Rydberg blockade on a 23-site fragment of the body-centred cubic lattice, at detuning Δ = 3

Among 23 atoms, the blockaded pairs are 1–3, 2–4, 3–8, 4–9, 5–10, 5–12, 5–13, 6–10, 6–11, 6–13, 6–14, 7–11, 7–14, 7–15, 8–12, 8–13, 8–16, 9–14, 9–15, 9–17, 10–18, 11–19, 12–18, 12–20, 13–18, 13–20, 13–21, 14–19, 14–21, 14–22, 15–19, 15–22, 16–20, 16–21, 16–23, 17–21, 17–22, 17–23. No such pair may be doubly excited. In units of half the Rabi frequency, H = −Σ σˣᵢ − Δk on the allowed configurations, where k counts excited atoms and Δ = 3. Bound the lowest energy E₀.

Bounds, including those on Hψ/ψ, ⟨k⟩ and the cliques' levels, are rounded outwards (lower ones down, upper ones up). Widths come from the printed bounds.

Keeping the blockade only inside the cliques {1,3}, {2,4}, {5,10}, {6}, {7,11}, {8,12}, {9,17}, {13,21}, {14,22}, {15,19}, {16,20}, {18}, {23} enlarges the space, which can only lower the energy. Each clique is then a superatom whose drive grows as √size, with lowest level −(3 + √(9 + 4×2))/2 > −3.562 and −(3 + √(9 + 4×1))/2 > −3.303, so E₀ ≥ −10×3.562 − 3×3.303 = −45.529.

Off-diagonal elements are ≤ 0, so E₀ ≥ min Hψ/ψ for any ψ > 0 (Barta). The N(k) configurations with k excitations leave at most F(k) atoms free to be excited. Take ψ = 1.98ᵏ. Then Hψ/ψ (last column) is lowest for an excited set that leaves the most free:
k | N | F | −k/1.98 − 3k − 1.98F ≥
0 | 1 | 23 | −45.54
1 | 23 | 21 | −45.09
2 | 215 | 19 | −44.64
3 | 1078 | 16 | −42.2
4 | 3231 | 14 | −41.75
5 | 6111 | 13 | −43.27
6 | 7532 | 11 | −42.82
7 | 6218 | 9 | −42.36
8 | 3557 | 7 | −41.91
9 | 1469 | 6 | −43.43
10 | 454 | 4 | −42.98
11 | 103 | 3 | −44.5
12 | 15 | 1 | −44.05
13 | 1 | 0 | −45.57
So this ψ gives E₀ ≥ −45.57. From above, ψ = 3.9ᵏ weights the rows by N×15.21ᵏ, mostly k = 9 (1.1%), k = 10 (5.0%), k = 11 (17.2%), k = 12 (38.0%) and k = 13 (38.6%). The unrounded weights give ⟨k⟩ ≥ 12.074, so E₀ ≤ −(3 + 2/3.9)⟨k⟩ ≤ −42.41.

Now let ψ be any function of k. Barta gives E₀ ≥ −44.1 if every ratio r(k) = ψ(k+1)/ψ(k) has F(k)r(k) ≤ 44.1 − 3k − k/r(k−1). Rounding each down:
  r(0) = 44.1/23 → 1.917
  r(1) = (44.1 − 3 − 1/1.917)/21 → 1.932
  r(2) = (44.1 − 6 − 2/1.932)/19 → 1.95
  r(3) = (44.1 − 9 − 3/1.95)/16 → 2.097
  r(4) = (44.1 − 12 − 4/2.097)/14 → 2.156
  r(5) = (44.1 − 15 − 5/2.156)/13 → 2.06
  r(6) = (44.1 − 18 − 6/2.06)/11 → 2.107
  r(7) = (44.1 − 21 − 7/2.107)/9 → 2.197
  r(8) = (44.1 − 24 − 8/2.197)/7 → 2.351
  r(9) = (44.1 − 27 − 9/2.351)/6 → 2.211
  r(10) = (44.1 − 30 − 10/2.211)/4 → 2.394
  r(11) = (44.1 − 33 − 11/2.394)/3 → 2.168
  r(12) = (44.1 − 36 − 12/2.168)/1 → 2.564
and finally 44.1 − 39 − 13/2.564 ≈ 0.030 ≥ 0. This is a tridiagonal eigenproblem with squared off-diagonals (k+1)F(k) = 23, 42, 57, 64, 70, 78, 77, 72, 63, 60, 44, 36, 13. Rayleigh's upper bound replaces F(k) by its mean (k+1)N(k+1)/N(k), giving 23, 2²×215/23 ≈ 37.4, 3²×1078/215 ≈ 45.1, 4²×3231/1078 ≈ 48.0, 5²×6111/3231 ≈ 47.3, 6²×7532/6111 ≈ 44.4, 7²×6218/7532 ≈ 40.5, 8²×3557/6218 ≈ 36.6, 9²×1469/3557 ≈ 33.5, 10²×454/1469 ≈ 30.9, 11²×103/454 ≈ 27.5, 12²×15/103 ≈ 21.0, 13²×1/15 ≈ 11.3.

Or each excited atom brings its own factor:
atoms | neighbours | factor | true occupation ≈
1, 2 | 1: {3} | 2.79 | 0.91
3, 4 | 3: {1,8} | 0.73 | 0.001
23 | 23: {16,17} | 2.79 | 0.92
5, 7, 18, 19 | 5: {10,12,13} | 2.79 | 0.92
10, 11 | 10: {5,6,18} | 0.73 | <0.0001
20, 22 | 20: {12,13,16} | 2.79 | 0.92
6 | 6: {10,11,13,14} | 2.79 | 0.92
8, 9 | 8: {3,12,13,16} | 2.79 | 0.91
12, 15 | 12: {5,8,18,20} | 0.73 | <0.0001
16, 17 | 16: {8,20,21,23} | 0.73 | <0.0001
21 | 21: {13,14,16,17} | 2.79 | 0.92
13, 14 | 13: {5,6,8,18,20,21} | 0.73 | <0.0001
Of the 30,008 configurations, none is worse than the first of these three:
  {3,4,10…17} excited, none free: −30 − 10/0.73 ≥ −43.699
  {1,2,5…9,18…23} excited, none free: −39 − 13/2.79 ≥ −43.660
  none excited, all free: −13×2.79 − 10×0.73 ≥ −43.570
So E₀ ≥ −43.699, against −45.57 with one factor.

Barta's and Rayleigh's bounds, each optimized separately, with parameters counted after symmetry and widths relative to the 3.94036 that driving provably gains below −39:
  ψ(k), from the two tridiagonal eigenvalues (13 parameters): [−44.0938, −42.4206], 42%
  a factor per excited atom (12 parameters, 0.3 s): [−43.6522, −42.9402], 18%
  × a function of k (24 parameters, 0.6 s): [−43.0818, −42.9402], 3.6%
  × a factor per free atom (35 parameters, 7 s): [−42.9417, −42.9403], 0.036%
  × second-neighbour pair factors (61 parameters, 9 s): [−42.94063, −42.94036], 0.0069%
  eigenvector (all 30,008 configurations): [−42.94037, −42.94036]

Elsewhere ψ(k) gives [−5.16, −4.74] at Δ = −4, [−16.18, −12.69] at Δ = 0, [−33.13, −30.63] at Δ = 2 and [−260.66, −260.56] at Δ = 20. For large Δ the ends approach −13Δ − 13/Δ and −13Δ − 11.3/Δ.